Building the Kantorovich potential of five electrons on 9 sites of a square lattice

A finite lattice model has five electrons, at most one per site. The sites are A (0,0), B (1,0), C (2,0), D (3,0), E (0,1), F (1,1), G (2,1), H (1,2), J (2,2):

  A B C D
  E F G
    H J

The gate-screened pair energy 120(1/r − 1/√(r² + 36)) is rounded to w = 100, 65, 41, 35, 24, 22, 20 at squared distances r² = 1, 2, 4, 5, 8, 9, 10. The mean occupations are ρ = A 0.2, B 0.8, C 0.8, D 0.2, E 0.4, F 0.8, G 0.8, H 0.6, J 0.4. A plan is a mixture of configurations (lists of occupied sites) with these means, and V is the least mean repulsion of any plan. No quantum state with these occupations has less.

The pair energies are
    B   C   D   E   F   G   H   J
A 100  41  22 100  65  35  35  24
B     100  41  65 100  65  41  35
C         100  35  65 100  35  41
D              20  35  65  24  35
E                 100  41  65  35
F                     100 100  65
G                          65 100
H                             100

Given any potential u on the sites, call a configuration's repulsion minus its sum of u its net energy. If c is the lowest of the 126 net energies, averaging gives V ≥ c + Σ u_i ρ_i. Start from the Hartree potential Σ_{j≠i} w_ij ρ_j, rounded: u = A 268, B 305, C 292, D 234, E 270, F 358, G 327, H 271, J 279. The lowest is ACDFJ, with c = 493 − 268 − 292 − 234 − 358 − 279 = −938, so V ≥ −938 + 1508.2 = 570.2.

If every lowest configuration has at most k electrons in a set S, but ρ(S) > k, raising u on S by δ gains δ(ρ(S) − k), until a fuller configuration ties. Each step scans many sets for an S with a large gain. It lists the configurations that are lowest, then one that ties with them soonest and its present net energy.
1. S = BCFG has ρ = 3.2 but gets 2 from ACDFJ. ACFGJ has 3 there, at 636 − 268 − 292 − 358 − 327 − 279 = −888, so δ = 50. Now u = (268, 355, 342, 234, 270, 408, 377, 271, 279), c = −1038, V ≥ 630.2.
2. S = BEFGHJ has ρ = 3.8 but gets at most 3 from ACDFJ, ACFGJ. BDEFJ has 4 there, at 531 − 355 − 234 − 270 − 408 − 279 = −1015, so δ = 23. Now u = (268, 378, 342, 234, 293, 431, 400, 294, 302), c = −1107, V ≥ 648.6.
3. S = BCFG has ρ = 3.2 but gets at most 3 from ACFGJ, BDEFJ, BDEGH. BCFGJ has 4 there, at 771 − 378 − 342 − 431 − 400 − 302 = −1082, so δ = 25. Now u = (268, 403, 367, 234, 293, 456, 425, 294, 302), c = −1182, V ≥ 653.6.
4. S = H has ρ = 0.6 but gets none from ACFGJ, BCFGJ. BDFGH has 1 there, at 636 − 403 − 234 − 456 − 425 − 294 = −1176, so δ = 6. Now u = (268, 403, 367, 234, 293, 456, 425, 300, 302), c = −1182, V ≥ 657.2.
5. S = CEH has ρ = 1.8 but gets 1 from ACFGJ, BCFGJ, BDFGH. BCEFJ has 2 there, at 641 − 403 − 367 − 293 − 456 − 302 = −1180, so δ = 2. Now u = (268, 403, 369, 234, 295, 456, 425, 302, 302), c = −1184, V ≥ 658.8.
6. S = EG has ρ = 1.2 but gets 1 from ACFGJ, BCEFJ, BCFGH, BCFGJ, BDFGH. BCEGH has 2 there, at 612 − 403 − 369 − 295 − 425 − 302 = −1182, so δ = 2. Now u = (268, 403, 369, 234, 297, 456, 427, 302, 302), c = −1186, V ≥ 659.2.

The lowest configurations can now be mixed into ρ, and such a plan attains the bound:
probability | configuration | repulsion | sum of u
0.2 | ACFGJ | 41 + 65 + 35 + 24 + 65 + 100 + 41 + 100 + 65 + 100 = 636 | 1822
0.2 | BCEFJ | 100 + 65 + 100 + 35 + 35 + 65 + 41 + 100 + 35 + 65 = 641 | 1827
0.2 | BCEGH | 100 + 65 + 65 + 41 + 35 + 100 + 35 + 41 + 65 + 65 = 612 | 1798
0.2 | BCFGH | 100 + 100 + 65 + 41 + 65 + 100 + 35 + 100 + 100 + 65 = 771 | 1957
0.2 | BDFGH | 41 + 100 + 65 + 41 + 35 + 65 + 24 + 100 + 100 + 65 = 636 | 1822
Hence V = 0.2·636 + 0.2·641 + 0.2·612 + 0.2·771 + 0.2·636 = 659.2, which is 94.52 below the mean field, Σ_{i<j} w_ij ρ_i ρ_j = 753.72. Relative to that 94.52, the gap was 94% initially, 31% after step 1, 5.9% after step 3 and 0.42% after step 5.

An error in the potential leaves the bound valid, at this price:
change | a lowest configuration | change in c | change in Σ u_i ρ_i | loss
u_B + 5 | BCEFJ | −5 | 4 | 1
u_B − 5 | ACFGJ | 0 | −4 | 4
u_F + 5 | ACFGJ | −5 | 4 | 1
u_F − 5 | BCEGH | 0 | −4 | 4
u_H + 5 | BCEGH | −5 | 3 | 2
u_H − 5 | ACFGJ | 0 | −3 | 3
u_J + 5 | ACFGJ | −5 | 2 | 3
u_J − 5 | BCEGH | 0 | −2 | 2